LiHe⁴⁺ at a bond length of 0.4: a moment bootstrap for the energy, and which identities to add

An electron moves around two fixed nuclei on the z axis: A, of charge 3, at z = −0.2, and B, of charge 2, at z = 0.2. Its distances are a from A and b from B. E is the ground-state energy. In atomic units, without the constant Coulomb energy between A and B,
  H = −∇²/2 + V, with V = −3/a − 2/b.
A large variational calculation gives E ≈ −9.21907 (computed), and the continuum starts at 0. The task is to prove a lower bound without a basis set.

Use the prolate spheroidal coordinates λ = 5(a + b)/2 and μ = 5(a − b)/2, and let p = λ² − μ², so that λ ≥ 1, −1 ≤ μ ≤ 1 and V = 5μ/p − 25λ/p. The lowest state is unique and has no nodes, so it is a function of λ and μ. With Δ = ∇²,
  |∇λ|² = 25(λ² − 1)/p, |∇μ|² = 25(1 − μ²)/p, ∇λ·∇μ = 0, Δλ = 50λ/p, Δμ = −50μ/p.

Let ψ be the lowest state, ⟨X⟩ the mean of X with weight |ψ|², and g = ∇ ln ψ. For any function f, ⟨f(H − E)⟩ = 0, which after integrating by parts reads
  ⟨f|g|²/2 + f(V − E) − Δf/4⟩ = 0.
For any vector field Y, integrating by parts gives
  ⟨Y·g + div Y/2⟩ = 0,
where div(h∇v) = ∇h·∇v + hΔv. Here Y and ∇f must stay bounded near the charges, have no jumps, and grow at most like a power, so that no boundary term is left. The bootstrap keeps a few of these identities, forgets that they come from a wave function, and allows any probability distribution of the configuration and of g that satisfies them. The bound is the lowest energy of any allowed distribution. An identity that this distribution already satisfies can't improve it alone. One that it violates may not either, if other distributions tie with it. To prove a bound, add the identities with multipliers, so that f and Y become sums. Completing the square in g gives
  ⟨f(V − E) − Δf/4 + div Y/2 − |Y|²/(2f)⟩ ≤ 0, provided that f ≥ 0.
So if the function in these brackets is nowhere negative with E₀ in place of E, then (E − E₀)⟨f⟩ ≥ 0, and E ≥ E₀. “Proved” means that this was verified rigorously for all configurations by Bernstein subdivision. Proved bounds are rounded down, and the gaps and their percentages come from the bounds and E as printed. Limits are for ε → 0⁺, and a vanishing probability can still add to a mean that is large there. The distributions are rounded, so they meet even the kept identities only to within about 3% of their terms.

Each round scans a list of 17 simple identities for single additions, taking each f with its matching Y. It also looks for groups, by adding all the identities up to some degree and, if they gain, dropping the least useful in turn. It sets aside additions that gain too little, are numerically doubtful, or would bring more than 6 new identities or 17 in all. Of the rest it keeps the one with the largest estimate of ln(old gap/new gap)/(n + 1), even if another has a better bound. Here n is the number of identities added, and the gap is to the computed E. Any other additions shown are picked afterwards, and only if their bounds are worse and don't nearly tie. The tests on the distributions also come afterwards, and play no part in the choice.

Start with (1) and (2):
  (1) f = 1: ⟨|g|²⟩/2 + 5⟨μ/p⟩ − 25⟨λ/p⟩ − E = 0.
  (2) Y = ∇λ: ⟨∇λ·g⟩ + 25⟨λ/p⟩ = 0.
With f = 1 and Y = 1.2∇λ, E ≥ −18 is proved, which leaves a gap of 8.8 to the computed E.
The allowed distribution with the lowest energy is about this one (computed), which no wave function has:
  probability 1 at λ = 1/ε + 1, μ = 0 (far away, in the midplane), with g = −1.2∇λ
  probability 2.4ε at λ = 1, μ = ε − 1 (at A), with g = −1.2∇λ

Round 1. Some of the candidate identities, tested on this distribution with E = −18:
  (3) Y = ∇μ: ⟨∇μ·g⟩ − 25⟨μ/p⟩ = 0.
    Here the left side is 0 + 30.0 ≈ 30.0.
  (4) Y = μ∇μ: ⟨μ∇μ·g⟩ + 25⟨1/p⟩/2 − 75⟨μ²/p⟩/2 = 0.
    Here the left side is 0 + 15.0 − 45.0 ≈ −30.0.
  (5) Y = μ²∇μ: ⟨μ²∇μ·g⟩ + 25⟨μ/p⟩ − 50⟨μ³/p⟩ = 0.
    Here the left side is 0 − 30.0 + 60.0 ≈ 30.0.
  (6) f = μ: ⟨μ|g|²⟩/2 + 25⟨μ/p⟩/2 − 25⟨λμ/p⟩ + 5⟨μ²/p⟩ − E⟨μ⟩ = 0.
    Here the left side is 0 − 15.0 + 30.0 + 6.0 + 0 ≈ 21.0.
  (7) Y = μ∇λ: ⟨μ∇λ·g⟩ + 25⟨λμ/p⟩ = 0.
    Here the left side is 0 − 30.0 ≈ −30.0.
Adding identities to those kept so far would give (computed):
  (3) and (4): E ≥ −9.5
  (5): E ≥ −12.5
  (3): E ≥ −12.5
  (4): E ≥ −10.5
  (6) and (7): E ≥ −14.3
Keep (3) and (4). With f = 1 and Y = 0.81∇λ + (0.218 − 0.24μ)∇μ, E ≥ −9.55 is proved, which leaves a gap of 0.33.
The allowed distribution with the lowest energy is about this one (computed), which no wave function has:
  probability 0.85 at λ = 1.79, μ = −0.5 (0.26 from A), with g = −0.81∇λ − 0.338∇μ
  probability 0.15 at λ = 1.78, μ = 1 (on the axis, 0.16 from B), with g = −0.81∇λ + 0.022∇μ

Round 2. Some of the candidate identities, tested on this distribution with E = −9.55:
  (5) as above.
    Here the left side is −0.46 − 1.87 − 1.66 ≈ −3.99.
  (8) Y = λμ∇μ: ⟨λμ∇μ·g⟩ + 25⟨λ/p⟩/2 − 75⟨λμ²/p⟩/2 = 0.
    Here the left side is 1.63 + 7.98 − 9.45 ≈ 0.16.
  (9) f = λ²: ⟨λ²|g|²⟩/2 + 25⟨1/p⟩/2 − 75⟨λ²/p⟩/2 − 25⟨λ³/p⟩ + 5⟨λ²μ/p⟩ − E⟨λ²⟩ = 0.
    Here the left side is 21.6 + 4.5 − 42.8 − 51.0 − 1.2 + 30.5 ≈ −38.4.
  (10) Y = λ²∇λ: ⟨λ²∇λ·g⟩ + 50⟨λ³/p⟩ − 25⟨λ/p⟩ = 0.
    Here the left side is −51 + 102 − 16 ≈ 35.
  (11) Y = λ∇μ: ⟨λ∇μ·g⟩ − 25⟨λμ/p⟩ = 0.
    Here the left side is −3.26 + 3.36 ≈ 0.10.
Adding identities to those kept so far would give (computed):
  (5): E ≥ −9.45
  (8): no gain (meaning under about 1% of what is left to gain)
  (9) and (10): no gain
  (11): no gain
Keep (5). With f = 1 and Y = 0.8∇λ + (0.224 − 0.24μ − 0.03μ²)∇μ, E ≥ −9.46 is proved, which leaves a gap of 0.24.
The allowed distribution with the lowest energy is about this one (computed), which no wave function has:
  probability 0.55 at λ = 1.8, μ = −0.67 (0.23 from A), with g = −0.8∇λ − 0.371∇μ
  probability 0.45 at λ = 1.8, μ = 0.53 (0.25 from B), with g = −0.8∇λ − 0.088∇μ

Round 3. Some of the candidate identities, tested on this distribution with E = −9.46:
  (12) Y = λ∇λ: ⟨λ∇λ·g⟩ + 75⟨λ²/p⟩/2 − 25⟨1/p⟩/2 = 0.
    Here the left side is −28.2 + 42.4 − 4.4 ≈ 9.8.
  (9) as above.
    Here the left side is 20.9 + 4.4 − 42.4 − 50.9 − 0.8 + 30.7 ≈ −38.1.
  (13) f = λ: ⟨λ|g|²⟩/2 − 25⟨λ/p⟩/2 − 25⟨λ²/p⟩ + 5⟨λμ/p⟩ − E⟨λ⟩ = 0.
    Here the left side is 11.6 − 7.9 − 28.3 − 0.5 + 17.0 ≈ −8.1.
  (7) as above.
    Here the left side is 2.30 − 2.31 ≈ −0.01.
  (8) as above.
    Here the left side is 0.99 + 7.86 − 8.85 ≈ 0.00.
  (14) Y = μ²∇λ: ⟨μ²∇λ·g⟩ + 25⟨λμ²/p⟩ = 0.
    Here the left side is −5.88 + 5.90 ≈ 0.02.
Adding identities to those kept so far would give (computed):
  (9) and (12): E ≥ −9.278
  (12) and (13): E ≥ −9.419
  (7): no gain
  (8): no gain
  (14): no gain
Keep (9) and (12). Leaving one of them out would give, for example (computed):
  (9) alone: no gain
With f = 1 + 0.005λ² and Y = (0.7512 + 0.039λ)∇λ + (0.226 − 0.24μ − 0.03μ²)∇μ, E ≥ −9.281 is proved, which leaves a gap of 0.062.

Round 4. Some of the candidate identities:
  (15) f = μ²: ⟨μ²|g|²⟩/2 − 25⟨1/p⟩/2 + 75⟨μ²/p⟩/2 − 25⟨λμ²/p⟩ + 5⟨μ³/p⟩ − E⟨μ²⟩ = 0.
Adding identities to those kept so far would give (computed):
  (13): E ≥ −9.266
  (6) and (7): E ≥ −9.269
  (11): E ≥ −9.269
  (14) and (15): E ≥ −9.255
Keep (14) and (15). Leaving one of them out would give, for example (computed):
  (14) alone: E ≥ −9.268
  (15) alone: E ≥ −9.265
With f = 1 + 0.006λ² + 0.036μ² and Y = (0.7478 + 0.044λ + 0.024μ²)∇λ + (0.2283 − 0.2054μ − 0.02μ²)∇μ, E ≥ −9.257 is proved, which leaves a gap of 0.038.
The allowed distribution with the lowest energy is about this one (computed), which no wave function has:
  probability 0.364 at λ = 1.47, μ = −0.37 (0.22 from A), with g = −0.801∇λ − 0.296∇μ
  probability 0.33 at λ = 3.53, μ = −0.51 (0.60 from A), with g = −0.839∇λ − 0.302∇μ
  probability 0.19 at λ = 1.42, μ = 0.66 (0.15 from B), with g = −0.799∇λ − 0.082∇μ
  probability 0.08 at λ = 1.6, μ = −1 (on the axis, 0.12 from A), with g = −0.801∇λ − 0.393∇μ
  probability 0.036 at λ = 3.4, μ = −1 (on the axis, 0.48 from A), with g = −0.834∇λ − 0.374∇μ

Round 5. Some of the candidate identities, tested on this distribution with E = −9.257:
  (13) as above.
    Here the left side is 15.9 − 7.8 − 28.5 − 0.6 + 20.6 ≈ −0.4.
  (10) as above.
    Here the left side is −108 + 122 − 16 ≈ −2.
  (16) f = λ³: ⟨λ³|g|²⟩/2 + 75⟨λ/p⟩/2 − 75⟨λ³/p⟩ − 25⟨λ⁴/p⟩ + 5⟨λ³μ/p⟩ − E⟨λ³⟩ = 0.
    Here the left side is 145 + 23 − 184 − 158 − 5 + 166 ≈ −13.
  (17) Y = λ³∇λ: ⟨λ³∇λ·g⟩ + 125⟨λ⁴/p⟩/2 − 75⟨λ²/p⟩/2 = 0.
    Here the left side is −342 + 395 − 43 ≈ 10.
  (7) as above.
    Here the left side is 5.60 − 3.19 ≈ 2.41.
Adding identities to those kept so far would give (computed):
  (10), (13), (16) and (17): E ≥ −9.243
  (7): E ≥ −9.252
  (13): E ≥ −9.253
Keep (10), (13), (16) and (17). Leaving one of them out would give, for example (computed):
  (10), (13) and (16) alone: E ≥ −9.251
  (13), (16) and (17) alone: E ≥ −9.253
With f = 1 + 0.184λ − 0.0827λ² + 0.037μ² + 0.01163λ³ and Y = (0.8201 + 0.1218λ − 0.06λ² + 0.03μ² + 0.01λ³)∇λ + (0.254 − 0.2289μ − 0.022μ²)∇μ, E ≥ −9.245 is proved, which leaves a gap of 0.026.
One more round was tried, but did not end in a better proved bound.

With 13 identities, the gap is 0.30% of the first one, and 0.28% of the binding energy.